An electron and a repulsive charge in a disc with a magnetic field: Temple and Lehmann bounds

In effective atomic units, H = ½(−i∇ + A)² + 1/r acts in the 2D continuum region r < 1.5, with ψ = 0 at r = 1.5. The vector potential A_φ = ½r describes a uniform field B = 1. States go as e^(imφ). Enclose E, the second level with m = 0. Levels are counted within that sector.

Bounds, including intermediate ones, are rounded outwards (lower ones down, upper ones up). Gaps and percentages come from the printed numbers.

If E < ρ ≤ E₃, the third level, then (H − E)(H − ρ) ≥ 0. That gives Temple's E ≥ ⟨H⟩ − variance/(ρ − ⟨H⟩) whenever ⟨H⟩ < ρ. Here ½(m/r + A_φ)² = 0.125r². Since 1/r + 0.125r² ≥ 91/96, and the third level without it is at least 16.64, E₃ ≥ 17.58. Rounding down, take ρ = 17.

Put r = 1.5x and write the radial function as f(x). On 0 < x < 1,
  Hf = [−64x f″ − 64f′ + (192 + 81x³)f]/(288x).
The measure is x dx, and f needs f(1) = 0. In two dimensions ⟨H²⟩ diverges without the cusp f′(0) = 3f(0), so that is imposed too. The first four basis functions are
  f₁ = 1 + 3x − 4x²,  Hf₁ = 50/9 − (8/3)x + (9/32)x² + (27/32)x³ − (9/8)x⁴
  f₂ = x² − x³,  Hf₂ = −8/9 + (8/3)x − (2/3)x² + (9/32)x⁴ − (9/32)x⁵
  f₃ = x³ − x⁴,  Hf₃ = −2x + (38/9)x² − (2/3)x³ + (9/32)x⁵ − (9/32)x⁶
  f₄ = x⁴ − x⁵,  Hf₄ = −(32/9)x² + (56/9)x³ − (2/3)x⁴ + (9/32)x⁶ − (9/32)x⁷
i, j | ⟨fᵢ, fⱼ⟩ | ⟨fᵢ, Hfⱼ⟩ | ⟨Hfᵢ, Hfⱼ⟩
1, 1 | 37/60 | 83669/40320 | 2213447/286720
1, 2 | 23/420 | 15727/80640 | 5498329/5677056
2, 2 | 1/168 | 263/8960 | 11140271/42577920
1, 3 | 1/30 | 15233/120960 | 6727291/7983360
2, 3 | 1/252 | 7493/332640 | 73177451/276756480
3, 3 | 1/360 | 3601/190080 | ≈0.296610069
1, 4 | 11/504 | 233407/2661120 | ≈0.779010448
2, 4 | 1/360 | 23447/1330560 | 62386043/237219840
3, 4 | 1/495 | 411193/25945920 | 78174095/249080832
4, 4 | 1/660 | 723893/51891840 | 69786373/201277440

The 2×2 secular equation ε² − 13.5353ε + 34.0516 ≈ 0 has roots 3.3399 and 10.196 (rounded up), so E ≤ 10.196. Lehmann's vector, which maximizes the Temple bound, is near
  f = f₁ − 11f₂ = 1 + 3x − 15x² + 11x³,
  Hf = 46/3 − 32x + (731/96)x² + (27/32)x³ − (135/32)x⁴ + (99/32)x⁵,
with ⟨H⟩ = 35917/3552 ≈ 10.11 and variance 34.51. Subtracting 34.51/6.89 ≈ 5.01 gives E ≥ 5.10.
The 3×3 secular equation ε³ − 35.95988ε² + 331.5076ε − 740.8772 ≈ 0 has roots 3.3204, 9.7470 and 22.893 (rounded up), so E ≤ 9.7470. Lehmann's vector is near
  f = f₁ − 18f₂ + 11f₃ = 1 + 3x − 22x² + 29x³ − 11x⁴,
  Hf = 194/9 − (218/3)x + (16913/288)x² − (623/96)x³ − (99/16)x⁴ + (261/32)x⁵ − (99/32)x⁶,
with ⟨H⟩ = 42761/4344 ≈ 9.8437 and variance 5.401. Subtracting 5.401/7.156 ≈ 0.7548 gives E ≥ 9.088.
The 4×4 secular equation ε⁴ − 77.37614ε³ + 1768.565ε² − 13717.12ε + 28757.98 ≈ 0 has roots 3.3203, 9.5578, 20.683 and 43.816 (rounded up), so E ≤ 9.5578. Lehmann's vector is near
  f = 3f₁ − 14f₂ − 74f₃ + 62f₄ = 3 + 9x − 26x² − 60x³ + 136x⁴ − 62x⁵,
  Hf = 262/9 + (308/3)x − (150541/288)x² + (126041/288)x³ − (2335/48)x⁴ − (135/8)x⁵ + (153/4)x⁶ − (279/16)x⁷,
with ⟨H⟩ ≈ 9.58626 and variance 0.6993. Subtracting 0.6993/7.414 ≈ 0.09432 gives E ≥ 9.4919.

More polynomials close the gap, which is given relative to Δ = E₃ − E ≈ 10.3:
functions | Ritz upper | Temple with Ritz's vector | Lehmann lower | gap/Δ | seconds
2 | 10.2 | 5.0 | 5.1 | 0.50 | 0.003
3 | 9.75 | 8.74 | 9.10 | 0.063 | 0.004
4 | 9.558 | 9.365 | 9.496 | 0.0060 | 0.005
5 | 9.550 | 9.526 | 9.539 | 0.0011 | 0.006
7 | 9.548376 | 9.548269 | 9.548325 | 5.0e-6 | 0.01
9 | 9.548372465 | 9.548372303 | 9.548372395 | 6.8e-9 | 0.02

The lower bound that each floor gives, with four functions (the last is min Hψ/ψ for a polynomial with two nodes):
floor | ρ | Lehmann
potential's minimum | 17.58 | 9.5024
local energy | 19.8 | 9.5220
At ρ = 17, raising the lower bound from 9.496 to 9.548372395 closes 84% of the 4-function gap.

Local-energy bounds on the same level with ∂ψ/∂r = −σψ at r = 1.5:
σ | lower | upper
0 | 5.746 | 5.747
0.7 | 6.178 | 6.179
7 | 8.242 | 8.243
∞ (ψ = 0) | 9.548 | 9.549